Casimir inequalities for a spin-(½, 2) Heisenberg strip with two sites, one square and four pentagons per cell

Each cell n ∈ ℤ has spins aₙ and bₙ of lengths ½ and 2 (ħ = 1), and

H = Σₙ [aₙ·aₙ₊₁ + aₙ·bₙ₊₁ + bₙ·aₙ₊₂ + bₙ·bₙ₊₂].

Bound the ground-state energy per cell, e, in exact rationals by adding angular momenta.

Bounds are rounded outwards (lower ones down, upper ones up), but a fraction's decimal after ≈ is rounded to the nearest. The gap and percentages come from the printed bounds, and the one after “at most” is rounded up.

Averaged over n, let x = ⟨aₙ·aₙ₊₁⟩, y = ⟨aₙ·bₙ₊₁ + bₙ·aₙ₊₂⟩/2 and z = ⟨bₙ·bₙ₊₂⟩, so that e = x + 2y + z. A block here is two groups of spins, with one coupling inside each and one between them. The pairs in a group of total length A add up to [A(A + 1) − Σs(s + 1)]/2, and groups of lengths A ≥ B have a scalar product in [−B(A + 1), AB]. A block's lowest level, averaged over its images under the lattice's symmetries, is a linear inequality on the means, and a linear program combines these.

Single bonds give x ≥ −3/4, y ≥ −3/2 and z ≥ −6, so e ≥ −3/4 − 3 − 6 = −39/4 = −9.75.

Blocks of three spins:
- a₁·(a₂ + b₂) ≥ −½×(5/2 + 1), so x + y ≥ −7/4 (the last optimum had −9/4).
- a₃·(b₁ + b₄) ≥ −½×(4 + 1), so y ≥ −5/4 (was −3/2).
- b₃·(b₁ + b₅) ≥ −2×(4 + 1), so z ≥ −5 (was −6).
Then e = (x + y) + y + z ≥ −7/4 − 5/4 − 5 = −8. An optimal point is x = −1/2, y = −5/4, z = −5.

Blocks of four spins:
- a₂·(a₁ + a₃ + b₃) ≥ −½×(3 + 1), so 2x + y ≥ −2 (was −9/4).
- a₃·(b₁ + a₂ + b₄) ≥ −½×(9/2 + 1), so x + 2y ≥ −11/4 (was −3).
- b₃·(b₁ + a₂ + b₅) ≥ −2×(9/2 + 1), so y + 2z ≥ −11 (was −45/4).
Then e = (1/6)(2x + y) + (2/3)(x + 2y) + (1/2)(y + 2z) ≥ −1/3 − 11/6 − 11/2 = −23/3 ≈ −7.6667. An optimal point is x = −5/12, y = −7/6, z = −59/12.

Blocks of five spins:
- a₃·(b₁ + a₂ + a₄ + b₄) ≥ −½×(5 + 1), so x + y ≥ −3/2 (was −19/12).
- b₃·(b₁ + a₂ + a₅ + b₅) ≥ −2×(5 + 1), so y + z ≥ −6 (was −73/12).
Then e = (x + y) + (y + z) ≥ −3/2 − 6 = −15/2 = −7.5. An optimal point is x = −1/2, y = −1, z = −5. Such blocks of six gain nothing in x, y and z alone.

Bring in the uncoupled p = ⟨aₙ·bₙ + bₙ·aₙ₊₁⟩/2, q = ⟨aₙ·aₙ₊₃⟩, r = ⟨aₙ·bₙ₊₃ + bₙ·aₙ₊₄⟩/2 and t = ⟨bₙ·bₙ₊₄⟩, which must cancel in the end:
- With a₁ + a₂ of length 0 or 1, −b₁·(a₁ + a₂) + 2 a₁·a₂ is at least 0 − 3/2 = −3/2 or −2 + 1/2 = −3/2, so x − p ≥ −3/4.
- With b₁ + a₂ + a₅ + b₅ of length 0, 1, 2, 3, 4 or 5, 5 b₃·(b₁ + a₂ + a₅ + b₅) + 2 (b₁·a₂ + b₁·a₅ + b₁·b₅ + a₂·a₅ + a₂·b₅ + a₅·b₅) is at least −27/2, −53/2, −75/2, −83/2, −87/2 or −87/2, so 5y + 5z + 2p + q + 2r + t ≥ −87/4.
- With b₁ + a₂ and a₅ + b₅ of lengths (3/2, 3/2), (3/2, 5/2), (5/2, 3/2) or (5/2, 5/2), −5 (b₁ + a₂)·(a₅ + b₅) + 3 b₁·a₂ + 5 a₅·b₅ is at least −45/4 − 9/2 − 15/2 = −93/4, −75/4 − 9/2 + 5 = −73/4, −75/4 + 3 − 15/2 = −93/4 or −125/4 + 3 + 5 = −93/4, so 8p − 5q − 10r − 5t ≥ −93/4.
Then e = (7/25)(x + 2y) + (18/25)(x − p) + (11/25)y + (1/5)(5y + 5z + 2p + q + 2r + t) + (1/25)(8p − 5q − 10r − 5t) ≥ −77/100 − 27/50 − 11/20 − 87/20 − 93/100 = −357/50 = −7.14. An optimal point is x = −1/4, y = −5/4, z = −439/100, p = 1/2, q = 3/20, r = 1, t = 33/10.

All two-group blocks of up to six among nine consecutive spins (ordered a₁, b₁, a₂, …), with 12 unknowns, give e ≥ −6.9503 from 12 inequalities, a separate certificate that is not printed. The uncoupled p, q, r and t were picked with hindsight, by trying subsets of the means in this program's certificate.

From above, take products of blocks in which two groups at full length are coupled to their least total spin. The projection theorem gives the moments, and a bond between blocks has their product. Periods of 1, 2, 3 and 4 cells were searched.
- Single spins, repeated every four cells: point a₁, b₁, a₂, a₄, b₄ up and b₂, a₃, b₃ down. Then x = (2×1/4 − 2×1/4)/4 = 0, y = (−6×1 + 2×1)/8 = −1/2 and z = −4, so e ≤ −5.
- Pairs, repeated every four cells: couple b₂ with a₁ to total spin 3/2, pointing up, so that ⟨a₁·b₂⟩ = −3/2, ⟨bᶻ₂⟩ = 9/5 and ⟨aᶻ₁⟩ = −3/10; likewise b₄ with a₃, pointing down; point b₁, a₂ up and b₃, a₄ down. Then x = (−2×3/20 + 2×3/20)/4 = 0, y = (−2×3/2 − 2×1 + 2×3/5 − 2×9/10)/8 = −7/10 and z = (−2×4 − 2×81/25)/4 = −181/50, so e ≤ −251/50 = −5.02.
- Up to four spins, repeated every four cells: couple b₁ + a₄ + b₄ (spin 9/2) with a₃ to total spin 4, pointing down, so that, for example, ⟨a₃·a₄⟩ = −11/36, ⟨b₁·a₃⟩ = −11/9, ⟨aᶻ₄⟩ = −22/45, ⟨bᶻ₁⟩ = −88/45 and ⟨aᶻ₃⟩ = 2/5; likewise b₃ + a₆ + b₆ with a₅, pointing up. Then x = (−2×11/36 + 2×44/225)/4 = −11/200, y = (−4×11/9 + 2×1936/2025 − 2×1936/2025)/8 = −11/18 and z = −7744/2025, so e ≤ −82643/16200 ≈ −5.1014.

Numerically, locally translation-invariant density matrices on 7 spins certify e ≥ −7.458 (2 s for the best cluster tried), and a matrix-product state of bond dimension 32 certifies e ≤ −6.322 (3 s). The gap between the rational bounds −6.9503 (from all two-group blocks) and −82643/16200 is 1.85, about 29% of |e| ≈ 6.322. By the numerical bounds, the rational lower bound's own error is at most 34% of that gap.

The matrix-product state has x = −0.048, y = −0.897, z = −4.481, p = 0.647, q = 0.051, r = 0.699 and t = 3.273 (uncertified). Its excess over −357/50, which includes its own error, is the sum of each inequality's slack times its multiplier:

inequality | slack | multiplier | product
x + 2y ≥ −11/4 | 0.908 | 7/25 | 0.254
x − p ≥ −3/4 | 0.055 | 18/25 | 0.040
y ≥ −5/4 | 0.353 | 11/25 | 0.155
5y + 5z + 2p + q + 2r + t ≥ −87/4 | 0.876 | 1/5 | 0.175
8p − 5q − 10r − 5t ≥ −93/4 | 4.816 | 1/25 | 0.193

These products, from the rounded means, add up to 0.817.

With coupling J on the z bonds, e = x + 2y + Jz. Leaving out the uncoupled pairs, the inequalities above give:

J | optimal x, y, z | e ≥
0 to 1 | −1/4, −5/4, −19/4 | −11/4 − (19/4)J
1 to 4 | −1/2, −1, −5 | −5/2 − 5J